Relaxation rate of a facilitated spin chain with additive rates

In equilibrium the sites of an infinite chain independently hold 0 or 1, with probabilities 1/5 and 4/5. Site i is redrawn at a rate equal to the number of the sets {i − 2, i + 1}, {i − 2, i + 2}, {i − 1, i + 2} and {i + 1, i + 2} that hold only 1's. Bound the generator's gap Δ.

All bounds are rounded outwards (lower ones down, upper ones up). The percentage width comes from the printed bounds, as does the percentage after “at least”, which is rounded down.

Minus the generator is H = Σhᵢ, where hᵢ = g(1 − average over site i), and the rate g depends on the context, which is written with a dot for that site. A site with 11 on its right is always mobile, so that string can spread to free any site, and only constants are invariant.

On 2 free sites (in parentheses) between fixed ones, the slowest blocks of H are
00(00,01,10,11)11 (and 1 more with this spectrum): [[4,−4,0,0], [−1,5,0,−4], [0,0,8,−8], [0,−1,−2,3]]/5, characteristic polynomial x(25x³ − 100x² + 119x − 40), eigenvalues 0, 0.571, 1.34, 2.09
00(01,11)10 (and 5 more with this spectrum): [[4,−4], [−1,1]]/5, eigenvalues 0, 1
01(00,01,10,11)10: [[8,−4,−4,0], [−1,9,0,−8], [−1,0,5,−4], [0,−2,−1,3]]/5, characteristic polynomial x(x − 1)(5x² − 20x + 19), eigenvalues 0, 1, (10 − √5)/5, (10 + √5)/5
10(00,01,10,11)11: [[8,−4,−4,0], [−1,13,0,−12], [−1,0,9,−8], [0,−3,−2,5]]/5, characteristic polynomial x(25x³ − 175x² + 383x − 265), eigenvalues 0, 1.50, 2.05, 3.45
10(01,10,11)01: [[4,0,−4], [0,4,−4], [−1,−1,2]]/5, eigenvalues 0, 4/5, 6/5
11(00,01,10,11)10: [[12,−4,−8,0], [−1,17,0,−16], [−2,0,6,−4], [0,−4,−1,5]]/5, characteristic polynomial x(x − 1)(5x² − 35x + 58), eigenvalues 0, 1, (35 − √65)/10, (35 + √65)/10

On 3 free sites, the slowest blocks of H are
00(000,001,010,011,100,101,110,111)11: [[4,−4,0,0,0,0,0,0], [−1,5,0,−4,0,0,0,0], [0,0,8,−8,0,0,0,0], [0,−1,−2,7,0,0,0,−4], [0,0,0,0,16,−12,−4,0], [0,0,0,0,−3,11,0,−8], [0,0,0,0,−1,0,17,−16], [0,0,0,−1,0,−2,−4,7]]/5, eigenvalues 0, 0.399, 0.771, 1.35, 1.76, …
00(001,011,100,101,110,111)10: [[4,−4,0,0,0,0], [−1,5,0,0,0,−4], [0,0,8,−4,−4,0], [0,0,−1,9,0,−8], [0,0,−1,0,5,−4], [0,−1,0,−2,−1,4]]/5, characteristic polynomial x(x − 1)(5x − 8)(125x³ − 550x² + 685x − 228), eigenvalues 0, 0.534, 1, 1.37, 8/5, …
11(000,001,010,011,100,101,110,111)10: [[4,0,−4,0,0,0,0,0], [0,20,0,−12,0,−8,0,0], [−1,0,5,0,0,0,−4,0], [0,−3,0,19,0,0,0,−16], [0,0,0,0,12,−4,−8,0], [0,−2,0,0,−1,19,0,−16], [0,0,−1,0,−2,0,7,−4], [0,0,0,−4,0,−4,−1,9]]/5, eigenvalues 0, 0.429, 0.969, 1.48, 2.76, …

A short certificate, checked exactly, is M = 0.15{h₁,h₂} + 0.4{h₂,h₃} + 0.2{h₃,h₄} + 0.25{h₄,h₅} + 0.35{h₁,h₃} + 0.25{h₂,h₄} + 0.4{h₃,h₅} + 0.4{h₁,h₄} + 0.6{h₂,h₅} + {h₁,h₅} + ΣᵢΣ_P aᵢ(P) g(P) Pᵢ ≥ 0, where h = Σg(P) P, with one projector P for each context:
context | g | a₁, a₂, a₃, a₄, a₅ | g − Σa
00·11 | 1 | 0.12, 0.2, 0.33, 0.15, 0.12 | 0.08
01·01 | 1 | 0.1, −0.3, 0.5, 0.4, 0.22 | 0.08
01·11 | 2 | 0.25, 0.35, 0.6, 0.3, 0.42 | 0.08
10·01 | 1 | 0.1, 0.1, 0.4, 0.15, 0.17 | 0.08
10·10 | 1 | 0.14, 0.2, 0.2, 0, 0.38 | 0.08
10·11 | 3 | 0.4, 0.8, 1.95, 0.15, −0.38 | 0.08
11·01 | 2 | 0.2, 0, 0.8, 0.5, 0.42 | 0.08
11·10 | 1 | 0.15, 0.15, 0.3, 0.17, 0.15 | 0.08
11·11 | 4 | 0.4, 0.6, 1.4, 0.7, 0.82 | 0.08
The anticommutators have total weight 1 at each distance up to 4, as in H², and farther terms commute and have products ≥ 0. So the translates of M add up to at most H² − 0.08H, and Δ ≥ 0.08.

Upper bounds. A test function Σₓe^(ikx)uₓ gives Δ ≤ f/S, its Dirichlet form over its variance, per site. Below, [w] is 1 where the string w occurs and 0 elsewhere. For u = [000000] at k = 0, f sums probability × rate × |change|² over one direction of each move that contributes: 00000(1→0)11 64/390625 × 1/5 × 1. S is the Fourier sum of the covariances at all distances, and both come from unrounded values. The best few distinct bounds from each length of string, with k the best multiple of π/2 or π/3 for each u:
u | mean | covariance at distance 0, 1, … | k | S | f | Δ ≤
[0] | 1/5 | 4/25 | 0 | 4/25 | 256/625 | 64/25
[00] | 1/25 | 24/625, 4/625 | 0 | 32/625 | 1728/15625 | 54/25
[10] | 4/25 | 84/625, −16/625 | π | 116/625 | 0.463 | 2.50
[000] | 1/125 | 124/15625, 24/15625, 4/15625 | 0 | 36/3125 | 128/15625 | 32/45
[010] | 4/125 | 484/15625, −16/15625, 64/15625 | π | 644/15625 | 192/3125 | 240/161
[0000] | 1/625 | 0.00160, 0.000317, 24/390625, 4/390625 | 0 | 928/390625 | 64/78125 | 10/29
[00000] | 1/3125 | 0.000320, 0.0000639, 0.0000127, 2.46×10⁻⁶, … | 0 | 0.000479 | 64/390625 | 0.343
[000000] | 1/15625 | 0.0000640, 0.0000128, 2.56×10⁻⁶, 5.08×10⁻⁷, … | 0 | 23424/244140625 | 64/1953125 | 125/366
Optimizing u on 2, 3, 7, 9 sites (2, 4, 64, 256 parameters, 0.3 s) gives Δ ≤ 2.01, 0.654, 0.230, 0.212 at k = 0.

Lower bounds. Let εₘ be the least nonzero level of m consecutive terms with the worst fixed boundary. Terms more than 2 apart commute, so their products are ≥ 0, and ‖h‖ ≤ 4. Squaring the block and adding its translates, as Knabe did, then gives Δ ≥ (mεₘ − 2² × 4)/(m − 2), which no length below makes positive. More flexibly, a semidefinite program makes Σᵢⱼhᵢhⱼ/(m − |i − j|) − γΣhᵢ/m + Y⊗1 − 1⊗Y ≥ 0 on the block, where Y acts on the excited states of m − 1 terms, within each class of strings that they connect. Over all translates Y cancels and only distant products are missing, so H² ≥ γH and Δ ≥ γ.
m | largest matrix | εₘ ≥ | that boundary | unknowns in Y | γ | seconds
3 | 8 | 0.3990 | 00…11 | 53 | fails (≈ −0.0047) | 0.04
4 | 16 | 0.3155 | 00…11 | 267 | 0.100 | 0.2
5 | 32 | 0.2729 | 00…11 | 1206 | 0.172 | 0.8
6 | 64 | 0.2477 | 00…11 | 5154 | 0.176 | 24
7 | 128 | 0.2316 | 00…11 | – | not run | 0.1
8 | 256 | 0.2206 | 00…11 | – | not run | 0.3

What mattered at m = 5. Each version of that inequality is limited by a worst block state (uncertified), whose products at distance 0, 1, … add up to about the best γ, in units of its energy. With Y = 0 it has 29, 27, 28, 8, 8% of its energy on successive terms, whereas Y forces equal shares.
version | % of its energy in the leading contexts | products by distance | γ
Y = 0 | 00·11: 77, 01·11: 19, 01·01: 2, 11·11: 1, the rest: 1 | 1.232, −0.441, −0.884, 0.020, 0.008 | none
no products beyond distance 2 | 11·10: 64, 10·01: 21, 10·10: 9, 00·11: 2, the rest: 4 | 1.0581, −0.3224, −0.6590 | 0.0766
full | 00·11: 53, 11·10: 29, 10·01: 6, 01·11: 5, the rest: 7 | 1.073, −0.437, −0.485, 0.018, 0.004 | 0.172

So 0.176 ≤ Δ ≤ 0.212, a width of 17% of the upper bound. The level ε₈ exceeds Δ by at least 4.0%.